A quantum dot of 22 unit cubes in three layers

Layer 1:
· · A ·
B C D E
F G H I

Layer 2:
· J K ·
L M N O
P Q R S

Layer 3:
· T · ·
U V · ·
· · · ·

Layers are stacked along z, with x to the right and y up the page. Bound the lowest eigenvalue λ of the continuum −∇² in the union of A to V, with ψ = 0 on its surface. How is the kinetic energy shared between the directions?

Bounds, including the ranges in percent, are rounded outwards (lower ones down, upper ones up). Gaps and those ranges come from the printed bounds.

Enlarging the dot lowers λ, so the enclosing 4×3×3 box gives λ ≥ π²(1/16 + 1/9 + 1/9) ≥ 2.810. The ball of the same volume 22, with a radius just under 1.7383, lies lower too (Faber–Krahn), so λ ≥ π²/1.7383² ≥ 3.266. Along a wall-to-wall chord of length ℓ, the kinetic energy is at least π²/ℓ² per unit probability. Summed over the axis-parallel chords through a point, 1/ℓ² is 1/16 + 1/9 + 1/9 = 41/144 in M; 1/16 + 1/9 + 1/4 = 61/144 in B, C, D, H, L, N, Q and R; 1/16 + 1/4 + 1/4 = 9/16 in E, F, G, I, O, P and S; 1/9 + 1/4 + 1/4 = 11/18 in J, K and V; 1/9 + 1/4 + 1 = 49/36 in A and U; 1/4 + 1/4 + 1 = 3/2 in T. So λ ≥ 41π²/144 ≥ 2.810.

A plane section, which costs at least its own lowest level (certified separately), can replace two of the chords. Each cube then pays for its section and for the chord normal to it.

normal | sections and their lower bounds | a cheapest cube | λ ≥
x | ADHKNR 3.56; CGJMQTV 3.68; BFLPU 4.69; EIOS 4.93 | D: 3.56 + π²/16 | 4.17
y | BCDELMNOUV 2.53; FGHIPQRS 3.08; AJKT 8.58 | D: 2.53 + π²/9 | 3.62
z | JKLMNOPQRS 2.28; ABCDEFGHI 2.88; TUV 9.58 | L: 2.28 + π²/9 | 3.37

The inscribed 4×2×2 box BCDEFGHILMNOPQRS gives λ ≤ 9π²/16 ≤ 5.552. A better trial state mixes the normalized ground states of four boxes, each extended by zero: u₁ on BCDEFGHILMNOPQRS (4×2×2, level 5.552), u₂ on ADHKNR (1×3×2, level 13.44), u₃ on JKMNQR (2×3×1, level 13.44) and u₄ on JMTV (1×2×2, level 14.81). Where they overlap, (∫uᵢuⱼ, ∫∇uᵢ·∇uⱼ) is (0.469, 1.97) for u₁u₂; (0.412, 1.73) for u₁u₃; (0.0587, −0.253) for u₁u₄; (0.360, 2.18) for u₂u₃; (0.291, 1.77) for u₃u₄. These are rounded to the safe side, and ψ = 50u₁ + 4u₂ + 3u₃ + 3u₄ has ∫ψ² ≥ 2876.688 and ∫|∇ψ|² ≤ 15664.57, so λ ≤ 5.446.

Hersch's method gives each shared face its own number p, and adds p∫ψ² over that face to the energy on one side and −p∫ψ² on the other, which changes nothing in total. Each cube then separates into intervals with these Robin coefficients at their ends (∞ at walls), and λ is at least the lowest cube's level. The table gives each interval's two coefficients and its ground state, with rounded constants and coordinates measured within the cube, and adds up the exact levels, each rounded down.

cube | x ends: ground state | y | z | level ≥
A | (∞, ∞): sin(πx) | (−2.3, ∞): sinh(2.25(1−y)) | (∞, −1): z | 9.86 − 5.06 = 4.80
B | (∞, −0.8): sin(0.759x) | (0.1, ∞): sin(1.63(1−y)) | (∞, −0.4): sin(1.26z) | 0.57 + 2.66 + 1.59 = 4.82
C | (0.8, −0.2): cos(0.604x − 0.92) | (0.3, ∞): sin(1.74(1−y)) | (∞, −0.5): sin(1.17z) | 0.36 + 3.03 + 1.35 = 4.74
D | (0.2, 1.2): cos(1.04x − 0.19) | (0.3, 2.3): sin(1.29(1−y) + 0.51) | (∞, −0.2): sin(1.43z) | 1.09 + 1.66 + 2.05 = 4.80
E | (−1.2, ∞): sinh(0.790(1−x)) | (0.3, ∞): sin(1.74(1−y)) | (∞, 0): sin(πz/2) | −0.63 + 3.03 + 2.46 = 4.86
F | (∞, −0.8): sin(0.759x) | (∞, −0.1): sin(1.50y) | (∞, −0.2): sin(1.43z) | 0.57 + 2.26 + 2.05 = 4.88
G | (0.8, 0): cos(0.791(1−x)) | (∞, −0.3): sin(1.35y) | (∞, −0.1): sin(1.50z) | 0.62 + 1.82 + 2.26 = 4.70
H | (0, 0.8): cos(0.791x) | (∞, −0.3): sin(1.35y) | (∞, −0.1): sin(1.50z) | 0.62 + 1.82 + 2.26 = 4.70
I | (−0.8, ∞): sin(0.759(1−x)) | (∞, −0.3): sin(1.35y) | (∞, 0): sin(πz/2) | 0.57 + 1.82 + 2.46 = 4.85
J | (∞, 0.1): sin(1.63x) | (−1.8, ∞): sinh(1.68(1−y)) | (∞, 1.9): sin(2.27z) | 2.66 − 2.82 + 5.14 = 4.98
K | (−0.1, ∞): sin(1.50(1−x)) | (−1.5, ∞): sinh(1.29(1−y)) | (1, ∞): sin(2.03(1−z)) | 2.26 − 1.66 + 4.11 = 4.71
L | (∞, −1.1): sinh(0.553x) | (0.6, ∞): sin(1.88(1−y)) | (0.4, 1.7): cos(1.25z − 0.31) | −0.31 + 3.53 + 1.55 = 4.77
M | (1.1, 0.3): cos(1.07x − 0.80) | (0.5, 1.8): cos(1.31y − 0.37) | (0.5, 2.2): sin(1.37(1−z) + 0.56) | 1.14 + 1.71 + 1.86 = 4.71
N | (−0.3, 1.2): sin(0.642(1−x) + 0.49) | (0.4, 1.5): cos(1.21y − 0.32) | (0.2, ∞): sin(1.69(1−z)) | 0.41 + 1.46 + 2.85 = 4.72
O | (−1.2, ∞): sinh(0.790(1−x)) | (0.3, ∞): sin(1.74(1−y)) | (0, ∞): cos(πz/2) | −0.63 + 3.03 + 2.46 = 4.86
P | (∞, −0.7): sin(0.921x) | (∞, −0.6): sin(1.05y) | (0.2, ∞): sin(1.69(1−z)) | 0.84 + 1.10 + 2.85 = 4.79
Q | (0.7, 0.1): cos(0.825x − 0.70) | (∞, −0.5): sin(1.17y) | (0.1, ∞): sin(1.63(1−z)) | 0.67 + 1.35 + 2.66 = 4.68
R | (−0.1, 0.8): cos(0.707x + 0.14) | (∞, −0.4): sin(1.26y) | (0.1, ∞): sin(1.63(1−z)) | 0.49 + 1.59 + 2.66 = 4.74
S | (−0.8, ∞): sin(0.759(1−x)) | (∞, −0.3): sin(1.35y) | (0, ∞): cos(πz/2) | 0.57 + 1.82 + 2.46 = 4.85
T | (∞, ∞): sin(πx) | (−1.5, ∞): sinh(1.29(1−y)) | (−1.9, ∞): sinh(1.80(1−z)) | 9.86 − 1.66 − 3.24 = 4.96
U | (∞, −1.7): sinh(1.55x) | (∞, ∞): sin(πy) | (−1.7, ∞): sinh(1.55(1−z)) | −2.42 + 9.86 − 2.42 = 5.02
V | (1.7, ∞): sin(2.22(1−x)) | (∞, 1.5): sin(2.17y) | (−2.2, ∞): sinh(2.14(1−z)) | 4.94 + 4.72 − 4.58 = 5.08

Hence λ ≥ 4.68, set by Q, which beats the planes' 4.17. Subdividing tightens this. Each row below uses the optimal p on its grid for the lower bound, and Rayleigh–Ritz with piecewise triquadratic functions for the upper one. Graded parts grow as 1:3:5 from both ends.

parts per side | numbers p | functions | lower | upper | gap/upper | time
1 | 38 | 83 | 4.76 | 5.19 | 8.3% | 10 ms
2 equal | 416 | 999 | 4.90 | 5.12 | 4.3% | 80 ms
4 equal | 3776 | 9551 | 5.001 | 5.099 | 1.9% | 1.0 s
4 graded | 3776 | 9551 | 5.025 | 5.092 | 1.3% | 1.1 s
6 graded | 13248 | 34103 | 5.054 | 5.089 | 0.69% | 12 s

Let T be the ground state's kinetic energy along one axis. Multiplying that term by t is the same as dividing lengths along the axis by √t, and the new level is at most 5.089 + (t − 1)T.

axis | t | lower | upper | hence
x | 0.64 | 4.716 | 4.790 | T ≤ 1.04
x | 1.44 | 5.359 | 5.421 | T ≥ 0.613
y | 0.64 | 4.304 | 4.355 | T ≤ 2.19
y | 1.44 | 5.843 | 5.933 | T ≥ 1.71
z | 0.64 | 4.182 | 4.240 | T ≤ 2.52
z | 1.44 | 6.016 | 6.100 | T ≥ 2.10

With 5.054 ≤ λ ≤ 5.089, T is 12% to 21% of λ along x (the best trial state has 15.4%), 33% to 44% of λ along y (the best trial state has 38.8%) and 41% to 50% of λ along z (the best trial state has 45.8%).